Josephson array at offset charge 1/2 on the square tube: moment bootstrap

On the infinite square tube (four legs, joined by a ring of rungs at every step), each site has a phase θ and an integer charge n = −i∂/∂θ. A site has 2 leg bonds and 2 rung bonds. With ν = n − 1/2 and θ_ij = θ_i − θ_j,
H = ½ Σ ν_i² − ¼ Σ_leg cos θ_ij − ½ Σ_rung cos θ_ij.
Bound the ground-state energy per site, e.

Bounds and proved ranges are rounded outwards (lower ends down, upper ends up). Gaps come from the rounded bounds.

A first lower bound is an uncertainty relation. Let C + iS = ¼ Σ_leg exp i(θ − θ_j) + ½ Σ_rung exp i(θ − θ_j) around a site, so that C² + S² ≤ 9/4. For A = ν − i(1/2)S, A†A ≥ 0 reads ν² ≥ ½C − ¼S². A site's energy is at least ½ν² − ½C ≥ (1/8)C² − ¼C − 9/32, so e ≥ −13/32. Using instead ν² ≥ 1/4 and C ≤ 3/2 gives −5/8.

Trial states give the upper bounds −0.1970 from a mean-field product with ⟨n⟩ = 0.50 and |⟨exp iθ⟩| = 0.74; −0.2141 from a product of clusters of 4 sites; −0.2138, −0.2193, −0.2218 and −0.2222 from matrix-product states of bond dimension 2, 4, 8 and 12.

The bootstrap works with the moments of a large periodic lattice's ground state, which stays a ground state when averaged over the space group, complex conjugation, the global phase and (θ, ν) → (−θ, −ν). Let 1 be a neighbour of site 0 across a leg bond and 2 be a neighbour across a rung bond, with a prime for another such neighbour, and average over the choices. Products are Weyl-ordered. Then
e = ½⟨ν²⟩ − ¼⟨cos(θ₀ − θ₁)⟩ − ½⟨cos(θ₀ − θ₂)⟩.
Minimizing this under constraints that the ground state obeys gives a lower bound. For any operators O, the matrix ⟨O†O′⟩ is positive (positivity), and ⟨[H, O]⟩ = 0 (stationarity). As no O can lower the energy, the matrix G(O, O′) = ½⟨O†[H, O′] + O′†[H, O]⟩ is positive too (stability). For example,
⟨[H, ν₀ exp i(θ₀ − θ₁)]⟩ = −1/8 − (1/8)⟨cos(θ₁ − θ₁′)⟩ − ½⟨cos(θ₁ − θ₂)⟩ − ⟨ν₀ν₁ cos(θ₀ − θ₁)⟩ + ⟨ν₀² cos(θ₀ − θ₁)⟩ + (1/8)⟨cos(2θ₀ − 2θ₁)⟩ + (1/8)⟨cos(2θ₀ − θ₁ − θ₁′)⟩ + ½⟨cos(2θ₀ − θ₁ − θ₂)⟩ = 0
⟨[H, ν₀ exp i(θ₀ − θ₂)]⟩ = −1/4 − ¼⟨cos(θ₁ − θ₂)⟩ − ¼⟨cos(θ₂ − θ₂′)⟩ − ⟨ν₀ν₂ cos(θ₀ − θ₂)⟩ + ⟨ν₀² cos(θ₀ − θ₂)⟩ + ¼⟨cos(2θ₀ − 2θ₂)⟩ + ¼⟨cos(2θ₀ − θ₁ − θ₂)⟩ + ¼⟨cos(2θ₀ − θ₂ − θ₂′)⟩ = 0
G(ν, ν) = ¼⟨cos(θ₀ − θ₁)⟩ + ½⟨cos(θ₀ − θ₂)⟩
G(exp(iθ), exp(iθ)) = 1/2
G(ν exp(iθ), ν exp(iθ)) = 1/8 + (3/2)⟨ν²⟩ + ¼⟨cos(θ₀ − θ₁)⟩ + ½⟨cos(θ₀ − θ₂)⟩
G(exp(iθ), ν exp(iθ)) = 1/4 + ⟨ν²⟩

The first rung is positivity for the operators 1, ν₀, and ν_j and exp ±iθ_0j for the 4 neighbours j of site 0. Later rungs add stationarity and stability, which grow with the moments in use, and these groups of operators (not counting any that the first rung has):
phases (28 operators): exp iθ within four steps
far (31 operators): ν and exp iθ_ij on bonds with an end within one step
two-step (26 operators): exp iθ_ik for two-step paths ijk that contain site 0
doubles (44 operators): exp 2iθ_ij on bonds at site 0, and exp ±i(θ_ji + θ_jk) for paths ijk that contain site 0
kicks (26 operators): exp iθ_i times 1, ν_i, ν_j or exp iθ_ij on the same bonds
currents (16 operators): ν_i exp ±iθ_ij there
integers: ⟨O†N(N − 1)O′⟩ is positive for phase factors O, as N = n₀ or n₀ + n_j is a whole number
Each dual certificate is checked in interval arithmetic. Its residual is controlled by a priori bounds from ⟨ν²⟩ ≤ 1.8, which holds because e is at most the energy of n = 0.

Each row keeps the earlier constraints. Where there was a choice, the first column shows the gap that each candidate would leave, and the best was taken. Gaps to −0.2222 are relative to the best trial state's gain over the state n = 0, which is 1/8 + 0.2222 = 0.3472.
gap if added | added | moments | largest matrix | e ≥ | gap | seconds (other candidates excluded)
– | first rung | 16 | 14 | −0.3425 | 35% | 0.01
phases 35%, far 30%, two-step 26%, doubles 20%, kicks 17%, currents 17%, integers 35%, stationarity 35%, stability 35% | kicks | 51 | 26 | −0.2829 | 17% | 0.03
phases 14%, far 16%, two-step 16%, doubles 17%, currents 17%, integers 17%, stationarity 17%, stability 17% | phases | 99 | 49 | −0.2709 | 14% | 0.06
far 14%, two-step 14%, doubles 14%, currents 14%, integers 14%, stationarity 14%, stability 14% | integers | 145 | 49 | −0.2701 | 14% | 0.07
far 14%, two-step 14%, doubles 14%, currents 11%, stationarity 14%, stability 13% | currents | 148 | 49 | −0.2604 | 11% | 0.1
far 10%, two-step 9.4%, doubles 10%, stationarity 11%, stability 10% | two-step | 305 | 56 | −0.2548 | 9.4% | 0.2
far 8.9%, doubles 8.5%, stationarity 9.2%, stability 9.4% | doubles | 474 | 100 | −0.2517 | 8.5% | 0.5
far 8.4%, stationarity 8.2%, stability 8.2% | stationarity | 474 | 100 | −0.2508 | 8.2% | 0.5
far 8.0%, stability 8.1% | far | 611 | 131 | −0.2501 | 8.0% | 0.8
– | stability | 938 | 131 | −0.2483 | 7.5% | 2
The last rung has 98 stationarity equations. Its gap is 9.8% without currents, 8.5% without doubles, 8.2% without integers, 8.1% without far, 8.0% without stability, 8.0% without two-step, 7.7% without stationarity, 7.6% without kicks and 7.6% without phases.

Some optimal moments of the first and last rungs follow. They are uncertified, and quantities at an optimum use their unrounded values. Extremizing a moment on the last rung, with the energy held below the best trial state's, proves a range for it. A dash marks a first-rung moment that isn't in e.
moment | first rung | last rung | proved range
⟨ν²⟩ | 0.28 | 0.43 | 0.37 to 0.54
⟨cos(θ₀ − θ₁)⟩ | 0.63 | 0.59 | 0.43 to 0.65
⟨cos(θ₀ − θ₂)⟩ | 0.65 | 0.63 | 0.54 to 0.67
⟨ν₀ν₁⟩ | – | −0.06 | −0.13 to 0.04
⟨cos(2θ₀ − 2θ₁)⟩ | – | 0.12 | −0.03 to 0.19
At the last optimum, G(exp(iθ), ν exp(iθ))² ≤ G(exp(iθ), exp(iθ)) G(ν exp(iθ), ν exp(iθ)) reads 0.679² ≤ 0.500 × 1.23. In all, −0.2483 ≤ e ≤ −0.2222. Fitted to the last rung's moments, the operator A ≈ ν₀ − 0.3i Σ_leg sin θ_0j − 0.41i Σ_rung sin θ_0j + 0.053i Σ_leg sin 2θ_0j + 0.054i Σ_rung sin 2θ_0j has ⟨A†A⟩ = 0.020 before rounding, against 0.43 for its first term alone, so its square is a nearly tight constraint.

With kicks, phases, integers, currents and two-step added, at other Josephson couplings:
factor | e ≥ | trial state's e | ⟨ν²⟩
1/4 | 0.0525 | 0.0616 | 0.250 to 0.323
1/2 | −0.039 | −0.020 | 0.25 to 0.43
2 | −0.766 | −0.736 | 0.45 to 0.90
4 | −1.924 | −1.872 | 0.68 to 1.40